The low levels of an electron and 7 charges in a centred squashed octahedron

Centre 1 (charge 8) is at (0,0,0); centres 2–5 (charge −0.5) are at height z = 0, 2.5 from the z axis, at azimuths 0°, 90°, 180° and 270°; centre 6 (charge −0.5) is at (0,0,2); centre 7 (charge −0.5) is at (0,0,−2). They are held fixed. An electron in ℝ³, at distances r₁, …, r₇ from them, has H = −½Δ − 8/r₁ + 0.5/r₂ + … + 0.5/r₇ in atomic units. Which levels lie below −1.62, and in what order?

Bounds are rounded outwards (lower ones down, upper ones up). Gaps come from the printed bounds.

The point group D₄h makes the sites within {2–5} and {6,7} equivalent. Its 10 symmetry sectors are named here by a function that belongs to each, about the centroid, (s) being the invariant one and φ the azimuth; (x,y) and (xz) are 2-fold. The second level of (s) is called 2(s). One s orbital on each of the 7 sites spans 3×(s), (x,y), (z) and (x²−y²), and the 21 p orbitals span 2×(s), 4×(x,y), 3×(z), (xy), 2×(xz), (x²−y²), (z(x²−y²)) and (sin 4φ).

Charge 8 alone has shells at −32, −8 and −32/9, and the others add 1.30 at its site. First-order perturbation theory within each shell is uncertified, and its states, described in brackets, needn't resemble the true ones. Matched to each sector's levels by rank, it puts 1(s) (1s) near −30.70, 1(x,y) (2p) near −6.706, 2(s) (2s) near −6.700, 1(z) (2p) near −6.689, 1(xy) (3d) near −2.305, 3(s) (mostly 3s) near −2.297, 2(x,y) (3p) near −2.296, 1(xz) (3d) near −2.282, 1(x²−y²) (3d) near −2.259, 2(z) (3p) near −2.234 and 4(s) (mostly 3d) near −2.177.

By Birman–Schwinger, the levels below −(1.8)²/2 are as many as the eigenvalues above 1.8 of Σ ZᵢPᵢₙ/n, where Zᵢ is site i's charge and Pᵢₙ projects on its shell n of Sturmians (hydrogen orbitals with exponent 1.8) in the inner product of −½Δ + 1.62. Past shell N, 0 ≤ 1/n ≤ 1/(N+1). The count is largest with 1/(N+1) for the charge 8 and 0 for the negative ones, and smallest the other way round. The larger count is finite once 8/(N+1) < 1.8, from N = 4 on. Interval arithmetic gives these numbers of levels in each sector, and of states in all:
N | (s) | (x,y) | (z) | (xy) | (xz) | (x²−y²) | others | states | time
2 | ≥2 | ≥1 | ≥1 | ≥0 | ≥0 | ≥0 | ≥0 | ≥5 | 10 ms
3 | ≥2 | ≥1 | ≥1 | ≥1 | ≥1 | ≥0 | ≥0 | ≥8 | 20 ms
4 | 4 | 2 | 2 | 1 | 1 | 1 | 0 | 14 | 50 ms
So exactly 14 states, not counting spin, lie below −1.62.

Moving the exponent from 1.8 until a count changes encloses each level E.
level | N=4 (0.2 s) | N=8 (0.5 s) | N=12 (4.6 s) | functions | last gap/(−E)
1(s) | [−32.0, −27.3] | [−32.0, −29.3] | [−31.6, −30.0] | 395 | 5%
2(s) | [−7.75, −5.62] | [−6.93, −6.22] | [−6.90, −6.42] | 395 | 7%
3(s) | [−3.14, −1.78] | [−2.53, −2.12] | [−2.38, −2.19] | 395 | 9%
4(s) | [−2.89, −1.73] | [−2.42, −2.02] | [−2.28, −2.11] | 395 | 8%
1(x,y) | [−7.95, −5.73] | [−7.30, −6.46] | [−6.94, −6.61] | 616 | 5%
2(x,y) | [−2.91, −1.76] | [−2.55, −2.09] | [−2.47, −2.20] | 616 | 12%
1(z) | [−7.87, −5.70] | [−7.30, −6.44] | [−6.92, −6.60] | 341 | 5%
2(z) | [−2.87, −1.73] | [−2.49, −2.04] | [−2.42, −2.15] | 341 | 13%
1(xy) | [−3.22, −1.93] | [−2.59, −2.23] | [−2.386, −2.287] | 284 | 4%
1(xz) | [−3.20, −1.91] | [−2.58, −2.21] | [−2.37, −2.26] | 517 | 5%
1(x²−y²) | [−3.24, −1.85] | [−2.56, −2.18] | [−2.35, −2.23] | 326 | 5%
Of 47 pairs of levels in different sectors, these columns order 24, 24 and 25. N = 12 proves 1(s) < (1(x,y), 1(z), 2(s), not fully ordered) < (2(x,y), 2(z), 1(xy), 3(s), 1(xz), 1(x²−y²), 4(s), not fully ordered).

The counts are also what Lehmann's method needs. If (H−λ)(H+1.62) is negative on the span of m independent trial functions of a sector, the top m of its counted levels lie above λ. With Ritz's upper bounds, even-tempered s, p, d and f Gaussians of that symmetry give
1(s) in [−30.7015, −30.6999], 2(s) in [−6.7016, −6.7001], 3(s) in [−2.3089, −2.3047] and 4(s) in [−2.1933, −2.1879] (180 functions, 32 s);
1(x,y) in [−6.70641, −6.70566] and 2(x,y) in [−2.3046, −2.3016] (162 functions, 50 s);
1(z) in [−6.68941, −6.68866] and 2(z) in [−2.2541, −2.2511] (113 functions, 18 s);
1(xy) in [−2.3122, −2.3065] (54 functions, 7.2 s);
1(xz) in [−2.2897, −2.2842] (86 functions, 30 s);
1(x²−y²) in [−2.2664, −2.2611] (97 functions, 11 s).
Taking the better of each pair of bounds, 1(s) < 1(x,y) < 2(s) < 1(z) < (1(xy), 3(s), overlapping) < 2(x,y) < 1(xz) < 1(x²−y²) < 2(z) < 4(s).

The first excitation, to 1(x,y), costs between 23.9 and 24.0. Among the pairs of levels in different sectors that the first-order estimate orders, these bounds confirm 46 and reverse none.

With all lengths times 1.5, N = 12 gives 1(s) in [−32.0, −30.1], 1(x,y) in [−7.54, −6.95], 2(s) in [−7.29, −6.80], 1(z) in [−7.53, −6.95], 1(xy) in [−2.88, −2.65], 3(s) in [−2.86, −2.62], 2(x,y) in [−2.87, −2.55], 1(xz) in [−2.87, −2.64], 1(x²−y²) in [−2.87, −2.64], 2(z) in [−2.84, −2.52] and 4(s) in [−2.77, −2.50]. These enclosures don't show that any pair changes order.